Ground-state bootstrap of a double well coupled to two harmonic modes

On the whole of ℝ³, with ħ = 1, H = 0.25p_x² + 0.5p_y² + 0.5p_z² + V and
  V = 0.5(x² − 1)² + 0.5x + 2(y − x²)² + 2(z − x/2)².
Bound the ground energy E₀ on both sides.

Bounds, including derived ones, are rounded outwards (lower ones down, upper ones up). Widths, growth factors and percentages come from the printed numbers, and keep two significant digits.

Expanded, V = 2.5x⁴ − 4x²y − 0.5x² − 2xz + 2y² + 2z² + 0.5x + 0.5. The partial derivatives of V are
  V_x = 10x³ − 8xy − x − 2z + 0.5
  V_y = −4x² + 4y
  V_z = −2x + 4z
Stationarity, ⟨[H, O]⟩ = 0, gives
  O = xp_x: ⟨p_x²⟩ = 20⟨x⁴⟩ − 16⟨x²y⟩ − 2⟨x²⟩ − 4⟨xz⟩ + ⟨x⟩
  O = yp_y: ⟨p_y²⟩ = −4⟨x²y⟩ + 4⟨y²⟩
  O = zp_z: ⟨p_z²⟩ = −2⟨xz⟩ + 4⟨z²⟩
  O = p_x: 10⟨x³⟩ − 8⟨xy⟩ − ⟨x⟩ − 2⟨z⟩ + 0.5 = 0
  O = p_y: −4⟨x²⟩ + 4⟨y⟩ = 0
So E₀ = ⟨ε⟩, with ε = 7.5x⁴ − 10x²y − x² − 4xz + 4y² + 4z² + 0.75x + 0.5.

Every state has ⟨O†O⟩ ≥ 0, and the ground state also has ⟨O†[H, O]⟩ ≥ 0, as O cannot lower its energy. For O = ∂_x + W, with a polynomial W, these are ⟨P⟩ ≥ 0 and ⟨N⟩ ≥ 0, where
  P = 2xV_x + W² − W_x, N = ½V_xx − 2WV_x + 0.25W_x² + 0.5W_y² + 0.5W_z², and likewise in the other variables, with their own ⟨p²⟩ from above as the first term of P.

From below:
  O = ∂_x + 0.73 + 0.73x + 0.29y − 0.83z − 0.97x²: P₁ = 20.9409x⁴ − 1.4162x³ − 16.5626x²y + 1.6102x²z − 2.8833x² + 0.4234xy − 5.2118xz + 0.0841y² − 0.4814yz + 0.6889z² + 4.0058x + 0.4234y − 1.2118z − 0.1971
  O = ∂_y − 0.05 − 0.04x + 1.9y + 0.03z − 1.9x²: P₂ = 3.61x⁴ + 0.152x³ − 11.22x²y − 0.114x²z + 0.1916x² − 0.152xy − 0.0024xz + 7.61y² + 0.114yz + 0.0009z² + 0.004x − 0.19y − 0.003z − 1.8975
  O = ∂_z + 0.16 − 0.87x + 0.03y + 1.9z − 0.18x²: P₃ = 0.0324x⁴ + 0.3132x³ − 0.0108x²y − 0.684x²z + 0.6993x² − 0.0522xy − 5.306xz + 0.0009y² + 0.114yz + 7.61z² − 0.2784x + 0.0096y + 0.608z − 1.8744
  ε − 0.25P₁ − 0.5P₂ − 0.5P₃ = 0.443575x⁴ + 0.12145x³ − 0.24395x²y − 0.00355x²z − 0.724625x² − 0.00375xy − 0.04285xz + 0.173525y² + 0.00635yz + 0.022325z² − 0.11425x − 0.01565y + 0.00045z + 2.435225
This equals 2 + vᵀGv, where the positive pivots of G's Gaussian elimination show that it is a sum of squares:
  v = (z, y, x², x, 1), G = [0.022325, 0.003175, −0.001775, −0.021425, 0.000225; 0.003175, 0.173525, −0.121975, −0.001875, −0.007825; −0.001775, −0.121975, 0.443575, 0.060725, −0.38; −0.021425, −0.001875, 0.060725, 0.035375, −0.057125; 0.000225, −0.007825, −0.38, −0.057125, 0.435225], pivots ≈ 0.022, 0.17, 0.36, 0.0048, 0.0074
Hence E₀ ≥ 2.

Give weight 1 to x and weight 2 to y, z and each momentum. Both conditions, for all O up to a total weight, and stationarity, for products of two such O, form a semidefinite program in the moments. Its least and greatest ⟨H⟩ bound E₀, and its duals are checked exactly. The width between the bounds is relative to the zero-point energy, E₀ − min V ≈ 3.09.

constraints | free moments | lower | upper | width | seconds
⟨V⟩ with position moments only | 13 | −0.5281 | none | — | 0.01
weight 2, without ⟨O†[H, O]⟩ ≥ 0 | 9 | 2.09 | none | — | 0.02
weight 2 (8 operators) | 10 | 2.09 | 3.37 | 0.41 | 0.04
weight 3 (14 operators) | 28 | 2.548 | 2.70 | 0.049 | 0.08
weight 4 (35 operators) | 60 | 2.563339 | 2.56360 | 8.4×10⁻⁵ | 1
weight 5 (56 operators) | 136 | 2.5634194 | 2.5634263 | 2.2×10⁻⁶ | 6
weight 6 (112 operators) | 221 | 2.56342298 | 2.56342300 | 6.5×10⁻⁹ | 64

Trial states give E₀ ≤ 2.83 (Hartree product) and E₀ ≤ 2.5634249 (24 oscillator states a variable). The bootstrap's upper bound passes the first at weight 3.

With constraints left out at weight 4, each bound's distance from the opposite end of the best interval, [2.56342298, 2.56342300], grows by the factor in brackets:

restriction | lower | upper
no O above weight 2 mixes variables | 2.535 (×340) | 2.79 (×1300)
⟨O†[H, O]⟩ ≥ 0 only to weight 3, stationarity kept | 2.5565 (×82) | 2.67 (×600)
⟨O†O⟩ only to weight 3 | 2.56258 (×10) | 2.5693 (×33)
no O of weight 4 acts on x | 2.5578 (×67) | 2.616 (×300)
no O of weight 4 acts on y | 2.56249 (×11) | 2.5687 (×30)

The same constraints bound other means. The further columns are uncertified.

mean of | certified at weight 4 | a loose optimum at weight 2, without ⟨O†[H, O]⟩ ≥ 0 | Hartree product state
x | [−0.5370, −0.5356] | −0.085 | −0.34
y | [0.55358, 0.55447] | 1.04 | 0.31
z | [−0.26846, −0.26784] | −0.042 | −0.17
x² | [0.55358, 0.55447] | 1.04 | 0.31
y² | [0.70730, 0.70803] | 1.35 | 0.35
z² | [0.36329, 0.36354] | 0.47 | 0.28
xy | [−0.44500, −0.44441] | −0.24 | −0.11
yz | [−0.21233, −0.21202] | −0.12 | −0.053
xz | [0.23910, 0.23958] | 0.47 | 0.058

The covariance of x and y is in [−0.1486, −0.1466], so they are anticorrelated. The variance of z is at least 0.291, so the dipole sum rule makes its polarizability at least 4 × 0.291² ≥ 0.338. A Gaussian with variances 0.17, 0.25 and 0.25, centred at (−0.26, 0.24, −0.13), gives E₀ ≤ 2.873, above the best upper bound by 10% of the zero-point energy.